Casimir bounds for spins 1 on a polyhedron of 2 triangles, 6 quadrilaterals and 2 pentagons

All 12 sites have spin s = 1. H = Σ J Sᵢ·Sⱼ over 20 bonds:
J = 1 on the path 1–2–…–12, 1–5, 1–9, 2–10, 3–11, 4–6, 4–12, 5–8, 7–12, 9–11
Bound E₀, the lowest of its 531,441 energies, by splitting H into solvable pieces.

Bounds are rounded outwards (lower ones down, upper ones up). Gaps, the slack and its shares come from the printed numbers.

If H is a sum of pieces, E₀ is at least the sum of their lowest eigenvalues. S(A) sums the spins on the sites A, so S(A)² = Σ s(s+1) + 2Σ Sᵢ·Sⱼ. Two such spins of sizes a and b, coupled to c (written a ⊗ b → c), have S(A)·S(B) = [c(c+1) − a(a+1) − b(b+1)]/2. Images are under the 4 symmetries generated by (1 3)(4 5)(8 12)(9 11) and (1 8)(2 7)(3 12)(4 11)(5 9)(6 10).

Minimizing each bond, E₀ ≥ −20×1×(1 + 1) = −40. That would need S₄·S(3,5,6,12) = −4×2 = −8, below its minimum −5.

A star is a site with some of its neighbours. A linear program shares the couplings among stars:
  0.5 S₄·S(3,5,6,12) ≥ −0.5×1×(4 + 1) = −2.5; likewise S₅·S(1,4,6,8), S₉·S(1,8,10,11) and S₁₁·S(3,9,10,12)
  S₂·S(1,3,10) ≥ −1×(3 + 1) = −4; likewise S₇·S(6,8,12)
  0.5 S₄·S(3,6,12) ≥ −0.5×1×(3 + 1) = −2; likewise S₅·S(1,6,8), S₉·S(1,8,10) and S₁₁·S(3,10,12)
Pairs in several pieces get their full J: 2×0.5 = 1 on 1–5, 1–9, 4–5, 4–6 (and pairs equivalent by symmetry). So E₀ ≥ −4×2.5 − 2×4 − 4×2 = −26. Triangles such as S(4,5,6)² gain nothing. Bicliques such as S(1,8)·S(5,9) gain nothing.

Any state's mean energy bounds E₀ from above. A collinear state with 2, 4, 5, 7, 9, 11 down frustrates 4–5, 9–11 and gives −18×1 + 2×1 = −16. In a coupled state Sᵢ acts as gᵢS(A) (projection theorem), with g = 1 at first. Joining A to B adds the energy K times the product S(A)·S(B), where K = Σ J gᵢgⱼ over the bonds between them:
  Align S(1,8,10) to 3: g = 1/3.
  Align S(2,4,11) to 3: g = 1/3.
  S(1,8,10) with S₉, 3 ⊗ 1 → 2: product (6 − 12 − 2)/2 = −4, K = 3×1×(1/3) = 1, energy −4; g scales by (12 − 4)/6 = 4/3 and −1/3.
  S(2,4,11) with S₃, 3 ⊗ 1 → 2: product (6 − 12 − 2)/2 = −4, K = 3×1×(1/3) = 1, energy −4; g scales by (12 − 4)/6 = 4/3 and −1/3.
  S(2,3,4,11) with S₇, 2 ⊗ 1 → 3: product (12 − 6 − 2)/2 = 2, K = 0, energy 0; g scales by (6 + 2)/12 = 2/3 and 1/3.
  S(2,3,4,7,11) with S₁₂, 3 ⊗ 1 → 2: product (6 − 12 − 2)/2 = −4, K = 2×1×(8/27) + 1×(1/3) = 25/27, energy −100/27; g scales by (12 − 4)/6 = 4/3 and −1/3.
  S(2,3,4,7,11,12) with S₅, 2 ⊗ 1 → 3: product (12 − 6 − 2)/2 = 2, K = 1×(32/81) = 32/81, energy 64/81; g scales by (6 + 2)/12 = 2/3 and 1/3.
  S(2,3,4,5,7,11,12) with S₆, 3 ⊗ 1 → 2: product (6 − 12 − 2)/2 = −4, K = 1×(64/243) + 1×(1/3) + 1×(8/27) = 217/243, energy −868/243; g scales by (12 − 4)/6 = 4/3 and −1/3.
  S(1,8,9,10) with S(2…7,11,12), 2 ⊗ 2 → 0: product (0 − 6 − 6)/2 = −6, K = 3×1×(256/729)×(4/9) + 2×1×(4/9)×(4/9) + 1×(32/81)×(4/9) + 1×(−1/3)×(256/729) = 224/243, energy −448/81.
So E₀ ≤ −2×4 − 100/27 + 64/81 − 868/243 − 448/81 = −4864/243, with S = 0.

method | certified E₀ | relative gap to −21.425
20 bonds | ≥ −40.000 | 87%
+ 76 stars | ≥ −26.000 | 21%
+ 2 triangles | ≥ −26.000 | 21%
+ 6 bicliques | ≥ −26.000 | 21%
+ mixtures of S(A)², S(B)², S(A)·S(B) on pairs, ≤ 6 connected sites, stars or bicliques (0.3 s) | ≥ −23.425 | 9.3%
SDP, ⟨O†O⟩ ≥ 0 for O linear in the spins (22 moments, <0.1 s) | ≥ −32.207 | 50%
SDP, O quadratic (621 moments, 0.7 s) | ≥ −21.774 | 1.6%
collinear | ≤ −16.000 | 25%
coupled | ≤ −20.016 | 6.6%
matrix-product state (80 multiplets kept, S = 0, 0.8 s) | ≤ −21.425 | 0

Uncertified ⟨Sᵢ·Sⱼ⟩, averaged over images, in the matrix-product state (coupled state in brackets): −1.136 (−1.164) on 1–2, −1.303 (−1.259) on 1–5, −1.361 (−1.259) on 1–9, −1.363 (−1.061) on 2–10, 0.516 (0.746) on 4–5, −1.133 (−1.164) on 4–6. The last split's slack, −21.425 + 26 = 4.575, divides among its pieces by how far their means in that state (from unrounded correlations) exceed their minima:
piece | mean | minimum | share with images
0.5 S₄·S(3,5,6,12) | −1.64 | −2.5 | 75%
S₂·S(1,3,10) | −3.63 | −4 | 16%
0.5 S₄·S(3,6,12) | −1.90 | −2 | 9%